Casimir bounds for a Heisenberg magnet in a field on an infinite decorated chain of four sites per cell

Site i has spin sᵢ and spin vector Sᵢ (ħ = 1). H is the sum of h over all shifts of the site numbers by multiples of 4. Enclose the ground-state energy per cell, e₀, for
  h = 4S₁·S₂ + S₁·S₃ + 4S₁·S₅ + 2S₂·S₄ + 4S₂·S₅ + S₂·S₇ + 4S₃·S₇ + S₄·S₈ − 14(S₁ᶻ + S₂ᶻ + S₃ᶻ + S₄ᶻ), with spin 1/2 on sites 1 and 4; 3/2 on sites 2 and 3

Bounds are rounded outwards (lower ones down, upper ones up). Percentages come from the rounded numbers as printed.

Giving each term its own lowest eigenvalue, e₀ ≥ −369/4. Larger blocks can do better, and the addition of angular momenta solves some of them. Translates of a term count as the same term.

If the spins of two groups of sites add up to p ≥ q, the scalar product of their spin vectors is at least −q(p + 1). Two groups of sites whose spins add up to p and q have, at total spin S, a scalar product of at least [S(S+1) − p(p+1) − q(q+1)]/2. When a block's field μ equals one of its allowed values of S, S(S+1)/2 − μS is least there. Allowing single bonds to take shares of the field, write h as the sum of the left sides in
  8(−S₄ᶻ) ≥ −4
  S₅·S₁ ≥ −(1/2)·(3/2) = −3/4
  3[S₅·S₁ − (S₁ + S₅)ᶻ] ≥ 3[(2 − 2·(3/4))/2 − 1] = −9/4
  4S₅·S₂ ≥ −4·(1/2)·(5/2) = −5
  4[S₁·S₂ − 2(S₁ + S₂)ᶻ] ≥ 4[(6 − 3/4 − 15/4)/2 − 4] = −13
  S₁·S₃ ≥ −(1/2)·(5/2) = −5/4
  2[S₂·S₄ − 2(S₂ + S₄)ᶻ] ≥ 2[(6 − 15/4 − 3/4)/2 − 4] = −13/2
  S₂·S₇ − 2(S₂ + S₇)ᶻ ≥ (6 − 2·(15/4))/2 − 4 = −19/4
  2[S₇·S₃ − (S₃ + S₇)ᶻ] ≥ 2[(2 − 2·(15/4))/2 − 1] = −15/2
  2[S₇·S₃ − 2(S₃ + S₇)ᶻ] ≥ 2[(6 − 2·(15/4))/2 − 4] = −19/2
  S₈·S₄ − (S₄ + S₈)ᶻ ≥ (2 − 2·(3/4))/2 − 1 = −3/4
The shared terms add up: −8 − 2·2 − 1·2 = −14 for S₄ᶻ; 1 + 3 = 4 for S₁·S₅; −3·2 − 4·2 = −14 for S₁ᶻ; −4·2 − 2·2 − 1·2 = −14 for S₂ᶻ; −1·2 − 2·2 − 2·4 = −14 for S₃ᶻ; 2 + 2 = 4 for S₃·S₇. So e₀ ≥ −221/4 = −55.25.

Allowing stars (a site with some of its neighbours), write h as the sum of the left sides in
  (317/44)(−S₄ᶻ) ≥ −317/88
  (16/11)[S₅·S₂ − 2(S₂ + S₅)ᶻ] ≥ (16/11)[(6 − 3/4 − 15/4)/2 − 4] = −52/11
  (4/11)[S₁·S₂ − 2(S₁ + S₂)ᶻ] ≥ (4/11)[(6 − 3/4 − 15/4)/2 − 4] = −13/11
  (10/11)[S₂·S₄ − 2(S₂ + S₄)ᶻ] ≥ (10/11)[(6 − 15/4 − 3/4)/2 − 4] = −65/22
  S₂·S₇ − 2(S₂ + S₇)ᶻ ≥ −19/4
  2[S₇·S₃ − (S₃ + S₇)ᶻ] ≥ −15/2
  2[S₇·S₃ − 2(S₃ + S₇)ᶻ] ≥ −19/2
  S₅·(S₁ + S₉) ≥ −(1/2)·2 = −1
  S₅·(S₁ + S₇ + S₉) ≥ −(1/2)·(7/2) = −7/4
  (12/11)[S₂·(S₁ + S₄) − (5/2)(S₁ + S₂ + S₄)ᶻ] ≥ (12/11)[(35/4 − 15/4 − 2)/2 − 25/4] = −57/11
  (28/11)[S₂·(S₁ + S₅) − (3/2)(S₁ + S₂ + S₅)ᶻ] ≥ (28/11)[(15/4 − 15/4 − 2)/2 − 9/4] = −91/11
  (1/2)[S₈·(S₄ + S₁₂) − (3/2)(S₄ + S₈ + S₁₂)ᶻ] ≥ (1/2)[(15/4 − 3/4 − 2)/2 − 9/4] = −7/8
Here −317/44 − (10/11)·2 − (12/11)·(5/2) − (1/2)·(9/2) = −14 for S₄ᶻ; 16/11 + 28/11 = 4 for S₂·S₅; −(16/11)·2 − (4/11)·2 − (12/11)·(5/2) − (28/11)·3 = −14 for S₁ᶻ; −(16/11)·2 − (4/11)·2 − (10/11)·2 − 1·2 − (12/11)·(5/2) − (28/11)·(3/2) = −14 for S₂ᶻ; 4/11 + 12/11 + 28/11 = 4 for S₁·S₂; 10/11 + 12/11 = 2 for S₂·S₄; −1·2 − 2·2 − 2·4 = −14 for S₃ᶻ; 2 + 2 = 4 for S₃·S₇; 1·2 + 1·2 = 4 for S₁·S₅; (1/2)·2 = 1 for S₄·S₈. So e₀ ≥ −2257/44 ≥ −51.2955.

Over all pairs of a group with total spin S, Σ Sᵢ·Sⱼ = [S(S+1) − Σ sᵢ(sᵢ+1)]/2. Allowing fully connected groups, write h as the sum of the left sides in
  (1/2)(−S₄·S₈) ≥ −1/8
  (19/4)(−S₄ᶻ) ≥ −19/8
  S₁·S₂ − 2(S₁ + S₂)ᶻ ≥ (6 − 3/4 − 15/4)/2 − 4 = −13/4
  (5/4)[S₂·S₄ − 2(S₂ + S₄)ᶻ] ≥ (5/4)[(6 − 15/4 − 3/4)/2 − 4] = −65/16
  (9/4)[S₇·S₃ − (S₃ + S₇)ᶻ] ≥ (9/4)[(2 − 2·(15/4))/2 − 1] = −135/16
  (7/4)[S₇·S₃ − 2(S₃ + S₇)ᶻ] ≥ (7/4)[(6 − 2·(15/4))/2 − 4] = −133/16
  (1/2)S₅·(S₁ + S₉) ≥ −(1/2)·(1/2)·2 = −1/2
  (3/4)[S₈·(S₄ + S₆ + S₁₂) − 3(S₄ + S₆ + S₈ + S₁₂)ᶻ] ≥ (3/4)[(12 − 3/4 − 35/4)/2 − 9] = −93/16
  (11/4)[S₁·S₂ + S₁·S₅ + S₂·S₅ − (3/2)(S₁ + S₂ + S₅)ᶻ] ≥ (11/4)[(15/4 − 2·(3/4) − 15/4)/2 − 9/4] = −33/4
  (1/4)[S₁·S₂ + S₁·S₅ + S₂·S₅ − (5/2)(S₁ + S₂ + S₅)ᶻ] ≥ (1/4)[(35/4 − 2·(3/4) − 15/4)/2 − 25/4] = −9/8
  S₂·S₅ + S₂·S₇ + S₅·S₇ − (5/2)(S₂ + S₅ + S₇)ᶻ ≥ (35/4 − 2·(15/4) − 3/4)/2 − 25/4 = −6
Here −1/2 + (3/4)·2 = 1 for S₄·S₈; −19/4 − (5/4)·2 − (3/4)·9 = −14 for S₄ᶻ; 1 + 11/4 + 1/4 = 4 for S₁·S₂; −1·2 − (11/4)·3 − (1/4)·5 − 1·(5/2) = −14 for S₁ᶻ; −1·2 − (5/4)·2 − (3/4)·3 − (11/4)·(3/2) − (1/4)·(5/2) − 1·(5/2) = −14 for S₂ᶻ; 5/4 + 3/4 = 2 for S₂·S₄; 9/4 + 7/4 = 4 for S₃·S₇; −(9/4)·2 − (7/4)·4 − 1·(5/2) = −14 for S₃ᶻ; (1/2)·2 + 11/4 + 1/4 = 4 for S₁·S₅; 11/4 + 1/4 + 1 = 4 for S₂·S₅. So e₀ ≥ −193/4 = −48.25. Allowing bipartite blocks (two groups with every bond between them) gains nothing.

For an upper bound, take the state, repeated every eight sites, with
  S₂ + S₆ + S₉ (spin 7/2) and S₅ coupled to spin 3 up, with scalar product −9/4 and ⟨S₂ᶻ⟩ = ⟨S₆ᶻ⟩ = 81/56, ⟨S₅ᶻ⟩ = −3/8, ⟨S₉ᶻ⟩ = 27/56
  S₇ and S₃ coupled to spin 2 up, with scalar product −3/4 and ⟨S₃ᶻ⟩ = ⟨S₇ᶻ⟩ = 1
  S₄ᶻ = S₈ᶻ = 1/2
The moments follow from a rule: if spins p and q are coupled to total spin S with Sᶻ = S, the first has the mean z component [S(S+1) + p(p+1) − q(q+1)]/(2S + 2). In a group of sites at its largest spin p, Sᵢ acts as sᵢ/p times the group's spin, and an inner bond gives sᵢsⱼ. A bond between separate factors of the state gives ⟨Sᵢᶻ⟩⟨Sⱼᶻ⟩. Two cells give e₀ ≤ [4·(27/56)·(81/56) + 27/56 + 4·(27/56)·(−3/8) + 2·(81/56)·(1/2) + 4·(−27/28) + 81/56 + 4·(−3/4) + (1/2)·(1/2) + 4·(−27/28) − 3/8 + 4·(−9/28) + 2·(81/56)·(1/2) + 4·(3/4) + 81/56 + 4 + (1/2)·(1/2) − 14·6]/2 = −7893/196 ≤ −40.2704.

Hence −48.25 ≤ e₀ ≤ −40.2704, a gap of 20% of the trial energy's depth below the spectrum's mean (at 0).